An electron in a nanocrystal of tetrahedral symmetry with 34 facets

In nm, the crystal is cut out by x ≤ 5, x + y ≤ 8, x + y − z ≤ 9 and 2x + y + z ≤ 15, with their images under permutations of x, y and z and changes of two signs. Bound the lowest eigenvalue λ of the continuum −∇² with hard walls, and the confinement energy 38.1λ/m meV for an effective mass of m = 0.067 electron masses.

Bounds are rounded outwards (lower ones down, upper ones up). Gaps, percentages and energies in meV come from the printed bounds.

facet | copies | corners | area | distance from (0, 0, 0) | copies×area/distance
x = 5 | 6 | (5, −3, −2), (5, −2, −3), (5, 1, −3), (5, 3, −1), (5, 3, 2), (5, 2, 3), (5, −1, 3), (5, −3, 1) | 31 | 5 | 186/5
x + y = 8 | 12 | (5, 3, −1), (3, 5, −1), (3, 5, 2), (4, 4, 3), (5, 3, 2) | 7√2 | 4√2 | 21
x + y − z = 9 | 4 | (3, 1, −5), (1, 3, −5), (1, 5, −3), (3, 5, −1), (5, 3, −1), (5, 1, −3) | 12√3 | 3√3 | 16
2x + y + z = 15 | 12 | (5, 2, 3), (5, 3, 2), (4, 4, 3), (15/4, 15/4, 15/4), (4, 3, 4) | 9√6/8 | 5√6/2 | 27/5

The volume is 310 + 224 + 144 + 135/2 = 1491/2, and a ball of that volume has a lower level (Faber–Krahn), so λ ≥ 0.3119. A trial state that is constant on scaled copies of the surface gives λ ≤ π²Σ(area/distance)/(3×volume) ≈ π²×79.600/(3×745.50), at most 0.3513.

The section at height z or −z has the area S = 92 for 0 ≤ z ≤ 1, 95 − 2z − z² for 1 ≤ z ≤ 2, 87 + 6z − 3z² for 2 ≤ z ≤ 3, 153 − 26z + z²/3 for 3 ≤ z ≤ 15/4, 78 + 14z − 5z² for 15/4 ≤ z ≤ 4 and 206 − 50z + 3z² for 4 ≤ z ≤ 5. By Faber–Krahn in the plane it costs at least V = (2.4048255…)²π/S, so the lowest level of −f″ + Vf is a lower bound. With each slab's least V, integrate −f″ + Vf = 0.306f downwards from f(5) = 0:

down to z | largest S | V ≥ | −f′/f
4.75 | 36.19 | 0.502 | 4.02
4.5 | 41.75 | 0.435 | 2.02
4.25 | 47.69 | 0.380 | 1.36
4 | 54.00 | 0.336 | 1.02
3.75 | 60.19 | 0.301 | 0.811
3.5 | 66.08 | 0.274 | 0.667
3.25 | 72.02 | 0.252 | 0.560
3 | 78.00 | 0.232 | 0.475
2.75 | 80.81 | 0.224 | 0.406
2.5 | 83.25 | 0.218 | 0.349
2.25 | 85.31 | 0.212 | 0.299
2 | 87.00 | 0.208 | 0.255
1.75 | 88.44 | 0.205 | 0.216
1.5 | 89.75 | 0.202 | 0.180
1.25 | 90.94 | 0.199 | 0.147
1 | 92.00 | 0.197 | 0.115
0.75 | 92.00 | 0.197 | 0.086
0.5 | 92.00 | 0.197 | 0.057
0.25 | 92.00 | 0.197 | 0.029
0 | 92.00 | 0.197 | 0.0020

With no node and f still growing at the middle, λ ≥ 0.306. Among states even under x ↔ y and x ↔ −y, Liu's Crouzeix–Raviart bound (14982 faces) puts the first two levels above 0.300 and 0.566. Given the second, Lehmann–Goerisch turns each Ritz upper bound into a lower one, here with polynomials on 154 tetrahedra:

degree | functions | lower | upper | gap/upper | time
2 | 172 | 0.309 | 0.336 | 8.0% | 40 ms
3 | 613 | 0.3228 | 0.3242 | 0.43% | 0.1 s
4 | 1496 | 0.32345 | 0.32374 | 0.090% | 0.3 s
6 | 5204 | 0.323606 | 0.323650 | 0.014% | 1.2 s

With 0.323606 ≤ λ ≤ 0.323650, the energy is 184.020 to 184.046 meV, of which Faber–Krahn proves 96% and the slices 95%. The lowest level that is odd under x ↔ y lies in [0.6549, 0.6565], by the same method, so it is 188.36 to 189.31 meV higher.